The order of the low levels of H₅³⁺ (zigzag, R = 1.25 bohr)

Two electrons move in the continuum around fixed nuclei: H(1), H(2), H(3), H(4) and H(5) form a planar zigzag with bonds R and angles of 120°, where R = 1.25. In atomic units Ĥ = h₁ + h₂ + 1/r₁₂, with h = −∇²/2 − 1/r_H(1) − 1/r_H(2) − 1/r_H(3) − 1/r_H(4) − 1/r_H(5). Energies omit the nuclear repulsion, 4·1/1.25 + 3·1/2.165 + 2·1/3.307 + 1/4.33 ≈ 5.421. The point group is C2v, with H(1) at (0, −2.17, −0.25), H(2) at (0, −1.08, 0.38) and H(3) at (0, 0, −0.25) and the others placed by symmetry. Levels are numbered 1¹A₁, 2¹A₁, … in each sector. How much of their order can be proved?

Bounds are rounded outwards (lower ones down, upper ones up). Gaps come from the printed numbers.

The states of h below −0.662 are counted by the eigenvalues above 1 of its Birman–Schwinger kernel. Expanding that in 1425 Sturmians, with a bound on the rest, shows that eigenvalue number 26 is at most 0.976, so there are only 25: 10×a₁ + 7×b₂ + 5×b₁ + 3×a₂. Gaussian orbitals |i⟩ approximate those, and 5×a₁ + 2×b₁ + 3×b₂ + a₂ more allow for correlation. Bounds on their residuals prove h ≥ Σ eᵢ|i⟩⟨i| − 0.662(1 − P), where P projects on all 36. These are the main ones used below, with their radius about the centre of charge, their mean inverse distance from each kind of centre (which shows where they sit) and their e:

orbital | √⟨r²⟩ | ⟨1/r_H(1)⟩ | ⟨1/r_H(2)⟩ | ⟨1/r_H(3)⟩ | e
1a₁ | 1.28 | 0.52 | 0.89 | 1.16 | −3.0291
1b₂ | 1.83 | 0.67 | 0.85 | 0.65 | −2.4959
2a₁ | 2.21 | 0.73 | 0.59 | 0.76 | −1.9142
3a₁ | 1.97 | 0.43 | 0.59 | 0.67 | −1.7515
1b₁ | 2.0 | 0.40 | 0.54 | 0.61 | −1.6620
2b₂ | 2.6 | 0.57 | 0.60 | 0.49 | −1.4196
4a₁ | 2.8 | 0.35 | 0.44 | 0.46 | −1.2991
1a₂ | 2.7 | 0.42 | 0.45 | 0.43 | −1.2479
3b₂ | 3.0 | 0.42 | 0.46 | 0.45 | −1.2167

Without repulsion a configuration has its bare energy, the sum of its e. A state with an electron outside P is only known to lie above −3.0291 − 0.662 = −3.6911, a ceiling on every bound from these orbitals. Bazley's projection restores part of the repulsion: by Cauchy–Schwarz, 1/r₁₂ is at least the operator that is (Q r₁₂ Q)⁻¹ on a set Q of configurations and 0 elsewhere, so that replacement lowers every level. Here Q holds all 1296 products, and the true Ĥ in the same space gives upper bounds (14 s). Each gap is relative to the level's distance below the one-electron ion at −3.027.

level | leading configuration (uncertified) | its bare energy | lower | upper | gap
1¹A₁ | (1a₁)² 92% | −3.0291 − 3.0291 = −6.0582 | −5.377 | −5.346 | 1.3%
1³B₂ | 1a₁ 1b₂ 98% | −3.0291 − 2.4959 = −5.5250 | −5.086 | −5.077 | 0.44%
1¹B₂ | 1a₁ 1b₂ 93% | −3.0291 − 2.4959 = −5.5250 | −4.831 | −4.795 | 2.0%
2¹A₁ | (1b₂)² 57% | −2.4959 − 2.4959 = −4.9918 | −4.515 | −4.484 | 2.1%
1³A₁ | 1a₁ 2a₁ 96% | −3.0291 − 1.9142 = −4.9433 | −4.498 | −4.484 | 0.96%
2³A₁ | 1a₁ 3a₁ 96% | −3.0291 − 1.7515 = −4.7806 | −4.315 | −4.305 | 0.78%
3¹A₁ | 1a₁ 2a₁ 35% | −3.0291 − 1.9142 = −4.9433 | −4.287 | −4.249 | 3.1%
1³B₁ | 1a₁ 1b₁ 97% | −3.0291 − 1.6620 = −4.6911 | −4.242 | −4.226 | 1.3%
4¹A₁ | 1a₁ 3a₁ 58% | −3.0291 − 1.7515 = −4.7806 | −4.217 | −4.184 | 2.9%
1¹B₁ | 1a₁ 1b₁ 91% | −3.0291 − 1.6620 = −4.6911 | −4.174 | −4.142 | 2.9%
2³B₂ | 1a₁ 2b₂ 66% | −3.0291 − 1.4196 = −4.4487 | −4.057 | −4.041 | 1.6%
2¹B₂ | 1a₁ 2b₂ 71% | −3.0291 − 1.4196 = −4.4487 | −4.034 | −4.013 | 2.1%
3³B₂ | 1b₂ 2a₁ 68% | −2.4959 − 1.9142 = −4.4101 | −4.007 | −3.992 | 1.6%
3³A₁ | 1a₁ 4a₁ 96% | −3.0291 − 1.2991 = −4.3282 | −3.963 | −3.953 | 1.1%
5¹A₁ | 1a₁ 4a₁ 90% | −3.0291 − 1.2991 = −4.3282 | −3.938 | −3.923 | 1.7%
1¹A₂ | 1a₁ 1a₂ 80% | −3.0291 − 1.2479 = −4.2770 | −3.917 | −3.908 | 1.0%
1³A₂ | 1a₁ 1a₂ 90% | −3.0291 − 1.2479 = −4.2770 | −3.907 | −3.896 | 1.3%
3¹B₂ | 1a₁ 3b₂ 62% | −3.0291 − 1.2167 = −4.2458 | −3.899 | −3.876 | 2.7%
4³B₂ | 1a₁ 3b₂ 86% | −3.0291 − 1.2167 = −4.2458 | −3.888 | −3.879 | 1.1%
5³B₂ | 1b₂ 3a₁ 87% | −2.4959 − 1.7515 = −4.2474 | −3.804 | −3.793 | 1.4%
4¹B₂ | 1b₂ 2a₁ 49% | −2.4959 − 1.9142 = −4.4101 | −3.791 | −3.761 | 4.1%

The same calculation puts every other level at −3.743 or above, so exactly 11·1 + 10·3 = 41 states lie lower, counting each level's spin and spatial degeneracy. The proved order is 1¹A₁ < 1³B₂ < 1¹B₂ < {2¹A₁, 1³A₁} < 2³A₁ < 3¹A₁ < 1³B₁ < 4¹A₁ < 1¹B₁ < 2³B₂ < 2¹B₂ < 3³B₂ < 3³A₁ < 5¹A₁ < 1¹A₂ < {1³A₂, 3¹B₂, 4³B₂} < 5³B₂ < 4¹B₂, with chains of overlapping enclosures in braces. Within braces, 1³A₂ lies below 4³B₂. Repulsion puts 1³B₁ below 4¹A₁, although 1a₁ 1b₁ starts 0.0895 above 1a₁ 3a₁.

Separate Temple–Lehmann bounds with correlated Gaussians narrow 1¹A₁ to [−5.3500451, −5.3500163], 1³B₂ to [−5.0775552, −5.0775341], 1¹B₂ to [−4.8002684, −4.8002154], 2¹A₁ to [−4.4903, −4.4887], 3¹A₁ to [−4.2590, −4.2552] and 4¹A₁ to [−4.1961, −4.1907].

Where one configuration makes up at least half of both a triplet and a singlet of the same symmetry, the best of these enclosures test Hund's rule. The means are those of the pure configuration in each spin:

configuration | levels | ⟨r₁₂⟩ | ⟨1/r₁₂⟩ | singlet − triplet | lower level
1a₁ 1b₂ | 1³B₂, 1¹B₂ | 2.47, 1.61 | 0.466, 0.822 | [0.2772657, 0.2773398] | triplet
1a₁ 3a₁ | 2³A₁, 4¹A₁ | 2.34, 2.00 | 0.498, 0.656 | [0.1089, 0.1243] | triplet
1a₁ 1b₁ | 1³B₁, 1¹B₁ | 2.38, 2.08 | 0.489, 0.619 | [0.052, 0.100] | triplet
1a₁ 2b₂ | 2³B₂, 2¹B₂ | 2.69, 2.63 | 0.446, 0.537 | [0.007, 0.044] | triplet
1a₁ 4a₁ | 3³A₁, 5¹A₁ | 2.91, 2.87 | 0.395, 0.446 | [0.015, 0.040] | triplet
1a₁ 1a₂ | 1³A₂, 1¹A₂ | 2.83, 2.79 | 0.414, 0.450 | [−0.021, −0.001] | singlet
1a₁ 3b₂ | 4³B₂, 3¹B₂ | 3.00, 2.96 | 0.402, 0.461 | [−0.020, 0.012] | undecided